Gap of a frustration-free condensate with 4 modes

N bosons with annihilators a, b, c, d have the Hamiltonian H/N, where H = B₁†B₁ + B₂†B₂ + B₃†B₃ + B₄†B₄ + B₅†B₅ + B₆†B₆ + B₇†B₇ and
B₁ = ab − ac
B₂ = ac − ad
B₃ = b² − bc
B₄ = b² − bd
B₅ = bc − c²
B₆ = c² − cd
B₇ = c² − d²
Bound the least nonzero level Δ as N → ∞.

All bounds are rounded outwards (lower ones down, upper ones up).

H is a sum of positive terms hᵢⱼ, one for each pair of particles. On monomials in the creation operators it acts by differentiation, and is an integer matrix. It conserves n(b) + n(c) + n(d). Two particles: H = [[1,−1,0], [−1,2,−1], [0,−1,1]] on ab,ac,ad; H = [[4,−1,−1,0,0,0], [−2,2,0,−2,0,0], [−2,0,1,0,0,0], [0,−1,0,6,−1,−2], [0,0,0,−2,1,0], [0,0,0,−2,0,2]] on b²,bc,bd,c²,cd,d²; and H = 0 on any other pair. So a pair term has norm at most 7.458.

Upper bounds. A condensate φ on which every B vanishes has zero energy. Move one boson to an eigenvector of the weighted sum of ∇B∇Bᵀ/|φ|². That state is an eigenstate of H/N up to an error of order 1/√N, so each nonzero eigenvalue x is at least Δ. A search for condensates with low x gave these examples. By amplitudes a:b:c:d,
1:0:0:0 has [[0,0,0,0], [0,1,−1,0], [0,−1,2,−1], [0,0,−1,1]], x²(x − 1)(x − 3) = 0, so Δ ≤ 1.
0:1:1:1 has [[0,0,0,0], [0,3,−2,−1], [0,−2,7,−5], [0,−1,−5,6]]/3, x²(3x² − 16x + 17) = 0, so Δ ≤ (8 − √13)/3 ≤ 1.465.
6:1:1:1 has [[0,0,0,0], [0,39,−38,−1], [0,−38,79,−41], [0,−1,−41,42]]/39, x²(507x² − 2080x + 1637) = 0, so Δ ≤ (80 − √1489)/39 ≤ 1.062.
1:1:1:1 has [[0,0,0,0], [0,4,−3,−1], [0,−3,9,−6], [0,−1,−6,7]]/4, x²(16x² − 80x + 81) = 0, so Δ ≤ (10 − √19)/4 ≤ 1.411.
1:2:2:2 has [[0,0,0,0], [0,13,−9,−4], [0,−9,30,−21], [0,−4,−21,25]]/13, x²(169x² − 884x + 927) = 0, so Δ ≤ (34 − √229)/13 ≤ 1.452.

Lower bounds. H² sums products of pair terms that coincide (≥ 0), share one particle (T) or are disjoint (R ≥ 0). If T + tR ≥ κH for n particles and some fixed t, averaging over the n-subsets of N particles gives T + tR(n − 3)/(N − 3) ≥ κH(N − 2)/(n − 2). For large N the left side is at most H², so Δ ≥ κ/(n − 2). For n = 3, κ is the least generalized eigenvalue away from the zero mode. On the classes of connected states on which H acts:
a²b,a²c,a²d: H = [[2,−2,0], [−2,4,−2], [0,−2,2]], T = [[4,−6,2], [−6,12,−6], [2,−6,4]], (κ − 1)(κ − 3) = 0, κ = 1
ab²,abc,abd,ac²,acd,ad²: H = [[6,−2,−1,0,0,0], [−4,5,−1,−4,0,0], [−2,−1,3,0,−1,0], [0,−2,0,10,−2,−2], [0,0,−1,−4,4,−2], [0,0,0,−2,−1,4]], T = [[22,−12,−3,6,1,0], [−24,26,−3,−38,6,4], [−6,−3,6,8,−4,0], [6,−19,4,64,−16,−8], [2,6,−4,−32,16,−6], [0,2,0,−8,−3,10]], 125κ⁵ − 2049κ⁴ + 11806κ³ − 29647κ² + 31616κ − 10638 = 0, κ = 0.6067
b³,b²c,b²d,bc²,bcd,bd²,c³,c²d,cd²,d³: H = [[12,−2,−2,0,0,0,0,0,0,0], [−6,8,0,−4,−1,0,0,0,0,0], [−6,0,6,0,−1,−2,0,0,0,0], [0,−4,0,10,−1,−2,−6,0,0,0], [0,−2,−2,−2,4,0,0,−2,0,0], [0,0,−2,−2,0,4,0,0,0,0], [0,0,0,−2,0,0,18,−2,−2,0], [0,0,0,0,−1,0,−6,8,−2,−6], [0,0,0,0,0,0,−6,−2,4,0], [0,0,0,0,0,0,0,−2,0,6]], T = [[108,−28,−26,6,4,4,0,0,0,0], [−84,58,10,−42,−5,4,18,2,0,0], [−78,10,28,6,−4,−10,0,0,0,0], [18,−42,6,74,−5,−12,−120,10,8,0], [24,−10,−8,−10,10,0,24,−8,0,0], [12,4,−10,−12,0,10,12,0,0,0], [0,6,0,−40,4,4,228,−34,−24,12], [0,2,0,10,−4,0,−102,44,−2,−36], [0,0,0,8,0,0,−72,−2,18,0], [0,0,0,0,0,0,12,−12,0,24]], κ = −0.2072
That proves nothing.
For n = 4, t = 1, κ is the least generalized eigenvalue away from the zero mode. On the classes of connected states on which H acts:
a³b,a³c,a³d: H = [[3,−3,0], [−3,6,−3], [0,−3,3]], T + R = [[12,−18,6], [−18,36,−18], [6,−18,12]], (κ − 2)(κ − 6) = 0, κ = 2
a²b²,a²bc,a²bd,a²c²,a²cd,a²d²: H = [[8,−3,−1,0,0,0], [−6,8,−2,−6,0,0], [−2,−2,5,0,−2,0], [0,−3,0,14,−3,−2], [0,0,−2,−6,7,−4], [0,0,0,−2,−2,6]], T + R = [[56,−34,−4,16,2,0], [−68,80,−16,−104,18,8], [−8,−16,24,24,−18,4], [16,−52,12,168,−46,−12], [4,18,−18,−92,60,−32], [0,4,2,−12,−16,32]], 1067κ⁵ − 35744κ⁴ + 436144κ³ − 2417808κ² + 6012288κ − 5190464 = 0, κ = 1.818
the 10 states connected to ab³: κ = 1.554
the 15 states connected to b⁴: κ = 0.8179
So Δ ≥ 0.408.

Lower bounds on Δ as n grows. Knabe's version uses only the n-particle gap ε and the pair term's norm, and the other columns are κ/(n − 2):
n | largest matrix | gap ε of H ≥ | Knabe (ε − 7.458)/(n − 2) | t = 0 | t = 1 | t = 100 | seconds
3 | 10 | 1.472 | none | fails (≈ −0.21) | fails (≈ −0.21) | fails (≈ −0.21) | 0.02
4 | 15 | 2.668 | none | 0.237 | 0.408 | 1 | 0.05
5 | 21 | 3.948 | none | 0.409 | 0.661 | 1 | 0.07
7 | 36 | 6 | none | 0.556 | 0.897 | 1 | 0.1
10 | 66 | 9 | 0.192 | 0.635 | 1 | 1 | 0.3
15 | 136 | 13.99 | 0.502 | 0.680 | 0.999999 | 0.999999 | 0.4
25 | 351 | 23.99 | 0.718 | 0.708 | 0.999999 | 0.999999 | 3

So Δ = 1 exactly. A worst state (uncertified) at n = 25, t = 100 has mean composition 96:2:≈0:2%, against 100:0:0:0% for the best condensate above.